How much frustration a ferromagnet on the prismatic pentagonal lattice survives, J = (−1, −0.5, J₃)

Spins 1/2 sit on the infinite prismatic pentagonal lattice (the dual of the tiling 3³.4²). Its 2D cell has three sites (A, B1, B2), and B2(−1,0) is B2 shifted by (−1,0) cells. Each cell's five bonds form three symmetry classes:
class 1, J₁ = −1: B1–B2, B1–B2(−1,0) (making chains)
class 2, J₂ = −0.5: A–B1, A–B2(0,−1) (making three-site paths)
class 3, J₃ > 0: A–A(1,0) (making chains)
H = Σ J Sᵢ·Sⱼ counts each bond once, with ħ = 1. Bound J₃*, the largest J₃ at which the fully polarized state is a ground state.

Bounds are rounded outwards (lower ones down, upper ones up). Gaps come from the printed bounds.

Let p₁, p₂, p₃ average the singlet projector Π = 1/4 − S·S by class. A cell's energy exceeds the polarized state's by 2p₁ + p₂ − J₃p₃. Three spins obey aΠ₁₂ + bΠ₂₃ ≥ Π₁₃/(1/a + 1/b) for a, b > 0, like conductances in series. The path A–B2(0,−1)–B1(1,−1)–B2(1,−1)–A(1,0) spans a class-3 bond. Sharing each ferromagnetic coupling among that path's symmetry copies gives 1 to each of its two class-1 bonds and 1/2 to each of its two class-2 bonds. So J₃* ≥ 1/(2 × 1 + 2 × 2) = 1/6.

To test a magnon, tilt the spins by small angles proportional to u = 5, 1, 1 on A, B1, B2, changing sign with each step along the first axis. A bond's Π is then proportional to (Δu)², and by class Σ(Δu)² is 4, 2 × 4² = 32 and 100. So J₃* ≤ (4 + 0.5 × 32)/100 = 1/5 = 0.2.

This optimized state lies below the polarized one for J₃ over its entry, by interval arithmetic.
state | J₃* ≤
one magnon, with Bloch phases (166°, 83°) per cell | 0.198
A search for compact bound states of two, three or four magnons found none that beats one magnon.

Spread the coefficients of 2p₁ + p₂ − J₃p₃ over a cluster to make an operator W, perhaps with added terms whose weights cancel over equivalent places. If W ≥ 0, then summing its symmetry copies shows that no state lies below the polarized one, so J₃* ≥ J₃. Here are three of 43 clusters tried with tuned weights, each the best trade-off of bound and simplicity in its size range:
I, B1 with two of its three neighbours and two further sites: B1, B2, B2(−1,0), A(0,1), A(−1,1)
II, a class-3 bond with four of its six neighbours and two further sites: A, A(1,0), B1, B1(1,0), B2(0,−1), B2(1,−1), B2, B1(1,−1)
III, B1 with its three neighbours and seven further sites: B1, A, B2(0,−1), B2, B2(−1,0), B1(1,0), B1(−1,0), A(1,0), A(−1,0), A(0,1), A(−1,1)
The table has the best J₃ at which a search by Newton's method certified each, to 0.001, with the number of free weights in brackets.
cluster | sites | equal weights | tuned weights | added pair terms | added four-site terms | gap relative to 0.198 | seconds
I | 5 | 0.166 | none free | none free | none free | 16% | <0.1
II | 8 | 0.166 | none free | none free | none free | 16% | 0.2
III | 11 | 0.136 | 0.185 (5) | 0.197 (14) | not run | 0.51% | 0.5

At J₃ = 0.18, number the sites of III from 1 to 11 and share out these weights evenly:
Π, class 1, total 2: 1.269 over 1–4, 1–5; 0.731 over 4–6, 5–7
Π, class 2, total 1: 0.307 over 1–2; 0.005 over 2–3; 0.368 over 4–10, 5–11; 0.32 over 6–8, 7–9
Π, class 3, total −0.18: −0.114 over 2–8, 2–9; −0.066 over 10–11
Interval Cholesky factorization proves W ≥ 0.0012 outside the polarized multiplet, where it vanishes, so J₃* ≥ 0.18. The table's 0.185 comes from a separate certificate at that J₃, with the weights tuned to seven decimals.

The best lower bound is the table's entry for III with added pair terms, whose certificate isn't printed. So 0.197 ≤ J₃* ≤ 0.198. The two sides are only 0.001 apart.